The hyperfine ground state of a donor with 37 nuclei

A spin 1/2, S₁, has H = Σ A S₁·I (model values, MHz) with 1 × ²⁰⁹Bi (I = 9/2, A = 50), 12 × ²⁹Si (I = 1/2, A = 20) and 24 × ²⁹Si (I = 1/2, A = 12). Bound the lowest energy E₀.

Bounds are rounded outwards (lower ones down, upper ones up), term by term in the sums for δ. Errors come from the printed bounds.

E₀ is at least the sum of the minima of H's parts, and for spins a ≤ b a dot product lies between −a(b+1) and ab. Nucleus by nucleus, E₀ ≥ −50×(1/2)×(9/2 + 1) − 12×20×(1/2)×(1/2 + 1) − 24×12×(1/2)×(1/2 + 1) = −533.5.

Call the groups' total spins S₂ to S₄. A star of bonds has no sign problem, so by Perron–Frobenius the ground state has each at its largest size, K = 9/2 for S₂, 12×1/2 = 6 for S₃ and 24×1/2 = 12 for S₄. Lieb–Mattis gives its total spin, S = |9/2 + 6 + 12 − 1/2| = 22. The collinear state gives E₀ ≤ −(1/2)×(50×9/2 + 20×6 + 12×12) = −244.5, and group by group E₀ ≥ −50×(1/2)×(9/2 + 1) − 20×(1/2)×(6 + 1) − 12×(1/2)×(12 + 1) = −285.5.

Slice the couplings into nested layers, each with one coupling to a sum of spins S(…):
  30 S₁·S₂ ≥ −30×(1/2)×(9/2 + 1) = −82.5
  8 S₁·S(2,3) ≥ −8×(1/2)×(21/2 + 1) = −46
  12 S₁·S(2,3,4) ≥ −12×(1/2)×(45/2 + 1) = −141
So E₀ ≥ −269.5.

For spin 1/2 and A > 0 the ground state has every group up and the central spin down, mixed with single flip-flops. Its energy is −ΣAK/2 − δ, where the secular equation reads δ = Σ A²K/(2ΣAK + 2δ − A). Here 2ΣAK = 978 and A²K = 50²×9/2 = 11250, 20²×6 = 2400, 12²×12 = 1728. The right side falls with δ, so upper and lower bounds alternate, starting from half the largest A:
  δ ≤ 25 gives δ ≥ 11250/978 + 2400/1008 + 1728/1016 ≥ 11.5 + 2.38 + 1.7 = 15.58
  δ ≥ 15.58 gives δ ≤ 11250/959.16 + 2400/989.16 + 1728/997.16 ≤ 11.73 + 2.43 + 1.74 = 15.9
  δ ≤ 15.9 gives δ ≥ 11250/959.8 + 2400/989.8 + 1728/997.8 ≥ 11.721 + 2.424 + 1.731 = 15.876
  δ ≥ 15.876 gives δ ≤ 11250/959.752 + 2400/989.752 + 1728/997.752 ≤ 11.722 + 2.425 + 1.732 = 15.879
So E₀ ≥ −(978/4 + 15.879) = −260.379, and E₀ ≤ −260.376.

From above, couple spins of sizes a and b to c (a ⊗ b → c), step by step. In a coupled state Sᵢ acts as gᵢS(X) (projection theorem), with g = 1 at first. Joining X to Y adds the energy G times the product S(X)·S(Y), where G = Σ A gᵢgⱼ over the bonds between them:
  Align S(2,3,4) to 45/2: g = 1/5 for spin 9/2, 4/15 for spin 6 and 8/15 for spin 12.
  S₁ with S(2,3,4), 1/2 ⊗ 45/2 → 22: product (506 − 0.75 − 528.75)/2 = −11.75, G = 50×(1/5) + 20×(4/15) + 12×(8/15) = 326/15, energy −7661/30.
So E₀ ≤ −7661/30, with S = 22.

Diagonalizing 4 states certifies −260.3785 ≤ E₀ ≤ −260.3784 MHz. Measured from the upper end, and relative to the 15.8784 that it gains below the collinear state, the errors are 1720% for nuclei, 158% for groups, 57% for layers, <0.01% for δ's lower bound on E₀ and 32% for the coupled state. At total Sᶻ = 22, ⟨Sᶻ⟩ ≈ −0.468 for S₁, 4.476 for S₂, 5.995 for S₃ and 11.997 for S₄.